Ising model on the hcp lattice, with J₁, J₁′ and Y

The infinite hcp lattice consists of the integer points (x, y, z) with x − y ≡ 0 mod 3 for even z and x − y ≡ 1 mod 3 for odd z, with metric R² = x² + xy + y² + 2z². Each site has a spin σ = ±1, and H = Σ J σᵢσⱼ + Σ Y σᵢσⱼσₖσₗ, counting each pair once, with couplings labelled by symmetry class. Y acts on every image of the tetrahedron (0,0,0), (1,1,0), (−1,2,0), (1,0,1) (6 per site).

class | R² | example | pairs per site
1 | 3 | (0,0,0) to (1,1,0), Δz = 0 | 3
1′ | 3 | (0,0,0) to (1,0,1), Δz = ±1 | 3

Bound the ground-state energy per site, E₀, for (J₁, J₁′, Y) = (3, −1, −1), (3, 1, 1), (4, −1, 1) and (3, 1, −1).

With spatial averages C = ⟨σᵢσⱼ⟩ and U = ⟨σᵢσⱼσₖσₗ⟩, the energy per site is E = 3J₁C₁ + 3J₁′C₁′ + 6YU. An inequality that holds in every state of a small cluster can be averaged over all the cluster's symmetry images. That makes it a linear constraint on these moments in any configuration, periodic or not. Below, a, b, c, … are the values on a cluster's sites, in order, and brackets give the classes of their pairs. Each step adds a constraint that the last optimum violates, and minimizes E again. The steps were picked from a wider search, with the final certificate known.

For (3, −1, −1), E = 9C₁ − 3C₁′ − 6U. Term by term, E ≥ −18 at the moments (C₁, C₁′, U) = (−1, 1, 1).
On the equilateral triangle a (0,0,0), b (1,1,0), c (−1,2,0) [all pairs in class 1], ⟨(a+b+c)²⟩ = 3 + 6C₁ ≥ 1, as the sum is odd, so L₁ = 1 + 3C₁ ≥ 0. It was −2 at the last optimum; now linear programming gives E ≥ −12 at (−1/3, 1, 1).
On the equilateral triangle a (0,0,0), b (1,1,0), c (1,0,1) [ab in class 1; ac, bc in 1′], (a+b−c)² ≥ 1 gives L₂ = 1 + C₁ − 2C₁′ ≥ 0. It was −4/3; now E ≥ −10 at (−1/3, 1/3, 1).
On the tetrahedron a (0,0,0), b (1,1,0), c (−1,2,0), d (1,0,1), add these lines, whose means follow the arrows:
  ac + bc → 2C₁
  −(ad + bd) → −2C₁′
  −2abcd → −2U
Over 2⁴ states the least sum is −2, so L₃ = 1 + C₁ − C₁′ − U ≥ 0. It was −2/3; now E ≥ −8 at (−1/3, −1/3, 1).
On a (0,0,0), b (1,1,0), c (−1,2,0), d (1,0,1), e (0,2,1), add:
  de → C₁
  −(abcd + abce) → −2U
Over 2⁵ states the least sum is −1, so L₄ = 1 + C₁ − 2U ≥ 0. It was −4/3; now E ≥ −6 at (−1/3, 1/3, 1/3).
The certificate is E + 6 = (3/2)L₁ + (3/2)L₂ + 3L₄, in which no term is negative. From above, a search of periodic cells suggests σ = −1 only where x + y + z ≡ 0 mod 2 (4-site cell). Per cell 8 of 12 and 4 of 12 pairs are antiparallel, which matches the optimum, so E₀ = −6.
Relative to the ordering energy (a uniformly random configuration’s energy minus this one’s), 6, the gap went 200%, 100%, 67%, 33%, 0, and dropping one constraint reopens it to 50% (L₁) or 33% (L₄). Dropping just L₂ costs nothing. As U = 1/3 + (1/6)L₁ − (1/2)L₄, any configuration within ε of E₀ has 1/3 − (1/6)ε ≤ U ≤ 1/3 + (1/9)ε.

For (3, 1, 1), E = 9C₁ + 3C₁′ + 6U. With L₁ to L₄, E ≥ −12 at (−1/3, −1, −1).
On the sites of L₂, (a+b+c)² ≥ 1 gives L₅ = 1 + C₁ + 2C₁′ ≥ 0. It was −4/3; now E ≥ −10 at (−1/3, −1/3, −1).
On the sites of L₃, add:
  ac + bc → 2C₁
  ad + bd → 2C₁′
  2abcd → 2U
Over 2⁴ states the least sum is −2, so L₆ = 1 + C₁ + C₁′ + U ≥ 0. It was −2/3; now E ≥ −8 at (−1/3, 1/3, −1).
On the sites of L₄, add:
  de → C₁
  abcd + abce → 2U
Over 2⁵ states the least sum is −1, so L₇ = 1 + C₁ + 2U ≥ 0. It was −4/3; now E ≥ −6 at (−1/3, −1/3, −1/3).
The certificate is E + 6 = (3/2)L₁ + (3/2)L₅ + 3L₇. Take σ = −1 only where x + y ≡ 0 mod 2 (4-site cell, B19 order). Per cell 8 of 12 and 8 of 12 pairs are antiparallel, which matches the optimum, so E₀ = −6.
Relative to the ordering energy, 6, the gap went 100%, 67%, 33%, 0, and dropping one constraint reopens it to 50% (L₁) or 33% (L₇). Dropping just L₅ costs nothing. For general couplings the multipliers are (2J₁ − J₁′ − 2Y)/2 on L₁, 3J₁′/2 on L₅ and 3Y on L₇. Varying Y alone, the proof holds for 0 ≤ Y ≤ 5/2. Below 0 the structure is beaten by σ = −1 only where y + 2z ≡ 0, 1 mod 4 (8-site cell), with moments (−1/3, −1/3, 1/3). Above 5/2 it is beaten by σ = −1 only where z ≡ 1 mod 2 (2-site cell), with moments (1, −1, −1).

For (4, −1, 1), E = 12C₁ − 3C₁′ + 6U. With L₁ to L₇, E ≥ −7 at (−1/3, 1/3, −1/3).
The certificate is E + 7 = (5/2)L₁ + (3/2)L₂ + 3L₇. Take σ = −1 only where y ≡ 0, 1 mod 4 (8-site cell). Per cell 16 of 24 and 8 of 24 pairs are antiparallel, which matches the optimum, so E₀ = −7.
Relative to the ordering energy, 7, dropping one constraint reopens the gap to 71% (L₁), 29% (L₂) or 57% (L₇). The simpler choice of σ = −1 only where x + y ≡ 0 mod 2 (4-site cell, B19 order) has moments (−1/3, −1/3, −1/3), so the certificate's nonzero term is L₂ = 4/3, and it lies (3/2)·(4/3) = 2 above the lower bound.

For (3, 1, −1), E = 9C₁ + 3C₁′ − 6U. With L₁ to L₇, E ≥ −6 at (−1/3, −1/3, 1/3).
The certificate is E + 6 = (3/2)L₁ + 3L₄ + (3/2)L₅. Take σ = −1 only where y + 2z ≡ 0, 1 mod 4 (8-site cell). Per cell 16 of 24 and 16 of 24 pairs are antiparallel, which matches the optimum, so E₀ = −6.
Relative to the ordering energy, 6, dropping one constraint reopens the gap to 50% (L₁), 67% (L₄) or 33% (L₅). For general couplings the multipliers are (2J₁ − J₁′ + 2Y)/2 on L₁, −3Y on L₄ and 3J₁′/2 on L₅. Varying Y alone, the proof holds for −5/2 ≤ Y ≤ 0. Above 0 the structure is beaten by σ = −1 only where x + y ≡ 0 mod 2 (4-site cell, B19 order), with moments (−1/3, −1/3, −1/3).

The searches whose results were kept took 0.06 s, with candidate clusters and inequalities already listed.